Density-matrix bounds for PH₂ as H1–P–H2 bends, (7e, 6o)

The model geometry is C2v, with these bond lengths in Å: each P–H 1.43. Angle: H1–P–H2 91°. From there the angle H1–P–H2 is set to θ = 75°, 90°, 105°, 120°, 135°, 150°, 165° and 180°. At each point H is the Coulomb Hamiltonian of 7 electrons in the 6 natural orbitals of a ²B₁ CASSCF/cc-pVDZ solution, with 5 inner orbitals (3 a₁, 1 b₁, 1 b₂) kept full. This finite model is defined by its integrals in double precision, and its lower bounds say nothing about the continuum.

Orbitals at 90° (C2v labels; main atomic weights):
1 (a₁): on P; P 3s 81%, H 1s 9%
2 (a₁): σ(P–H); P 3p 62%, H 1s 37%
3 (b₂): σ(P–H); H 1s 53%, P 3p 46%
4 (b₁): P 3pπ
5 (b₂): σ*(P–H); P 3p 54%, H 1s 45%
6 (a₁): σ*(P–H); H 1s 48%, P 3p 33%

E(θ) is H's lowest doublet eigenvalue, in millihartree (mEh) from −341.866 hartree. The correlation energy will mean its depth below Φ, the high-spin determinant of these orbitals with most weight in that state. How do the lower bounds hold up along this path, and what do they prove about its shape?

Energy bounds are rounded outwards (lower ones down, upper ones up). The gaps and percentages that follow come from the printed numbers.

⟨H⟩ is linear in the one- and two-electron density matrices (the moments), so its minimum under conditions that every state obeys is a lower bound, here certified in interval arithmetic. The minimizing moments are called the optimum. With annihilators a, occupations n = a†a and their total N, ⟨B†B⟩ ≥ 0 for any linear combination B of monomials aa (D), a†a† (Q) or a†a (G). For aaa (T1) or a†aa (T2), the three-electron terms cancel in ⟨B†B + BB†⟩ ≥ 0. With S_z = S = 1/2, the sum rules are ⟨X(N↑ − 4)⟩ = ⟨X(N↓ − 3)⟩ = ⟨XS₊⟩ = 0 for X = 1 or a†a.

Full CI gives the trial state Ψ (²B₁), which is numerically exact, so the gaps below are the lower bounds' own slack.
θ | natural occupations | weight of Φ | correlation energy | E ≤
75° | 1.99 1.97 1.97 1.00 0.04 0.02 | 0.96 | 38.8 | −29.039
90° | 1.99 1.98 1.97 1.00 0.03 0.03 | 0.97 | 36.7 | −37.179
105° | 1.99 1.98 1.97 1.00 0.03 0.03 | 0.97 | 36.7 | −33.610
120° | 1.99 1.97 1.97 1.00 0.04 0.03 | 0.97 | 38.0 | −19.026
135° | 1.99 1.97 1.97 1.00 0.05 0.02 | 0.96 | 40.3 | 5.093
150° | 2.00 1.96 1.96 1.00 0.06 0.02 | 0.96 | 43.4 | 36.202
165° | 2.00 1.96 1.95 1.00 0.08 0.02 | 0.95 | 45.9 | 69.187
180° | 1.98 1.98 1.95 1.00 0.07 0.01 | 0.95 | 42.8 | 89.492

Lower bounds, with each gap as a share of the correlation energy:
θ | DQ | DQG | DQG+T1 | DQG+T1+T2
75° | −67.6 (99.4%) | −31.92 (7.4%) | −30.007 (2.5%) | −29.050 (0.028%)
90° | −62.3 (68%) | −39.88 (7.4%) | −37.984 (2.2%) | −37.187 (0.022%)
105° | −64.7 (85%) | −36.80 (8.7%) | −34.581 (2.6%) | −33.620 (0.027%)
120° | −55.8 (97%) | −22.54 (9.2%) | −20.123 (2.9%) | −19.038 (0.032%)
135° | −33.7 (96%) | 1.38 (9.2%) | 3.960 (2.8%) | 5.079 (0.035%)
150° | −1.0 (86%) | 32.60 (8.3%) | 35.151 (2.4%) | 36.186 (0.037%)
165° | 36.0 (72%) | 65.97 (7.0%) | 68.248 (2.0%) | 69.164 (0.050%)
180° | 55.9 (78%) | 86.01 (8.1%) | 88.611 (2.1%) | 89.476 (0.037%)
mean seconds | 0.06 | 0.1 | 0.2 | 1.0

Next is the DQG optimum, uncertified. An eigenvalue is the least value of a condition's mean square over B with coefficients of norm 1 (– if above −10⁻⁵). At 180° another doublet is so close that the optimum may resemble a mixture of states.
θ | DQG gap | largest difference from Ψ's occupations | T1 eigenvalue | T2 eigenvalue | gap closed by T1
75° | 2.881 | 0.0043 | −0.0037 | −0.0052 | 66%
90° | 2.701 | 0.0038 | −0.0036 | −0.0051 | 70%
105° | 3.19 | 0.0050 | −0.0050 | −0.0072 | 70%
120° | 3.514 | 0.0064 | −0.0060 | −0.0079 | 69%
135° | 3.713 | 0.0075 | −0.0057 | −0.0082 | 69%
150° | 3.602 | 0.0093 | −0.0053 | −0.0087 | 71%
165° | 3.217 | 0.014 | −0.0050 | −0.0084 | 71%
180° | 3.482 | 0.11 | −0.0068 | −0.012 | 75%

At 90°, Ψ has the leading weights |222100⟩ 0.968, |211111⟩ 0.010, |220120⟩ 0.0059 (digits are occupations of that point's natural orbitals, in order). The DQG optimum violates T1, for example on orbitals 2 [σ(P–H)] and 4 [P 3pπ]. For B = a₄↓a₄↑a₂↓ (braces are anticommutators), {B†, B} = n₂↓n₄↑n₄↓ + (1−n₂↓)(1−n₄↑)(1−n₄↓) = 1 − n₂↓ − n₄↑ − n₄↓ + n₂↓n₄↑ + n₂↓n₄↓ + n₄↑n₄↓ has the rounded mean 0.0000 in Ψ, but −0.0010 in that optimum. Alone, this inequality gains next to nothing.

That optimum also violates T2, for example on orbitals 3 [σ(P–H)] and 4 [P 3pπ]. For B = a†₃↑a₄↓a₄↑, {B†, B} = (1−n₃↑)n₄↑n₄↓ + n₃↑(1−n₄↑)(1−n₄↓) = n₃↑ − n₃↑n₄↑ − n₃↑n₄↓ + n₄↑n₄↓ has the rounded mean 0.0000 in Ψ, but −0.0011 in that optimum. Alone, this inequality gains next to nothing.

At 135°, where the DQG gap is largest in mEh, Ψ has the leading weights |222100⟩ 0.963, |211111⟩ 0.011, |202120⟩ 0.0076. The DQG optimum violates T1, for example on orbitals 3 [σ(P–H)] and 5, 6 [σ*(P–H)]. For B = a₆↓a₅↓a₃↓, {B†, B} = n₃↓n₅↓n₆↓ + (1−n₃↓)(1−n₅↓)(1−n₆↓) = 1 − n₃↓ − n₅↓ − n₆↓ + n₃↓n₅↓ + n₃↓n₆↓ + n₅↓n₆↓ has the mean 0.001 in Ψ, but −0.003 in that optimum. Alone, this inequality gives E ≥ 1.49, closing 3.0% of the gap.

That optimum also violates T2, for example on orbitals 2, 3 [σ(P–H)], 4 [P 3pπ] and 5, 6 [σ*(P–H)]. Take B₁ = a†₃↑a₅↑a₄↓ and B₂ = a†₆↓a₄↓a₂↓.
rounded mean of | Ψ | DQG
{B₁†, B₁} = (1−n₃↑)n₄↓n₅↑ + n₃↑(1−n₄↓)(1−n₅↑) = n₃↑ − n₃↑n₄↓ − n₃↑n₅↑ + n₄↓n₅↑ | 0.9698 | 0.9665
{B₂†, B₂} = n₂↓n₄↓(1−n₆↓) + (1−n₂↓)(1−n₄↓)n₆↓ | 0.0070 | 0.0004
{B₁†, B₂} = [n₄↓ + (1−n₄↓)]a†₅↑a†₆↓a₃↑a₂↓ = a†₅↑a†₆↓a₃↑a₂↓ | 0.0572 | 0.0608
In the last column the cross term's size exceeds the Cauchy–Schwarz limit √(0.9665×0.0004) = 0.0197. For B = B₁ − 10B₂, ⟨B†B + BB†⟩ = 0.9665 + 100×0.0004 − 20×0.0608 = −0.2095, against 0.5258 in Ψ. Alone, this 2×2 block gives E ≥ 1.42, closing 1.1% of the gap.

At 180°, Ψ has the leading weights |222100⟩ 0.951, |220120⟩ 0.018, |212110⟩ 0.0091. The DQG optimum violates T2, for example on orbitals 1, 4 [P 3pπ] and 5 [σ*(P–H)]. Take B₁ = a†₁↑a₅↓a₄↓ and B₂ = a†₅↑a₄↓a₁↓.
rounded mean of | Ψ | DQG
{B₁†, B₁} = (1−n₁↑)n₄↓n₅↓ + n₁↑(1−n₄↓)(1−n₅↓) = n₁↑ − n₁↑n₄↓ − n₁↑n₅↓ + n₄↓n₅↓ | 0.959 | 0.866
{B₂†, B₂} = n₁↓n₄↓(1−n₅↑) + (1−n₁↓)(1−n₄↓)n₅↑ | 0.009 | 0.006
{B₁†, B₂} = [n₄↓ + (1−n₄↓)]a†₅↑a†₅↓a₁↓a₁↑ = a†₅↑a†₅↓a₁↓a₁↑ | −0.090 | −0.104
In the last column the cross term's size exceeds the Cauchy–Schwarz limit √(0.866×0.006) = 0.072. For B = B₁ + 6B₂, ⟨B†B + BB†⟩ = 0.866 + 36×0.006 − 12×0.104 = −0.166, against 0.203 in Ψ. Alone, this 2×2 block, the better of two tried, gives E ≥ 86.29, closing 8.0% of the gap.

One point's lower bound and another's upper bound enclose E(180°) − E(90°), which the trial energies put at 126.671.
conditions | at least | at most | width over that
DQG | 86.01 − (−37.179) = 123.189 | 89.492 − (−39.88) = 129.372 | 4.9%
DQG+T1 | 88.611 − (−37.179) = 125.79 | 89.492 − (−37.984) = 127.476 | 1.3%
DQG+T1+T2 | 89.476 − (−37.179) = 126.655 | 89.492 − (−37.187) = 126.679 | 0.019%
DQG proves that 90° is the lowest of these points in this orbital space, whereas DQ cannot rule out 75°, 105° or 120°.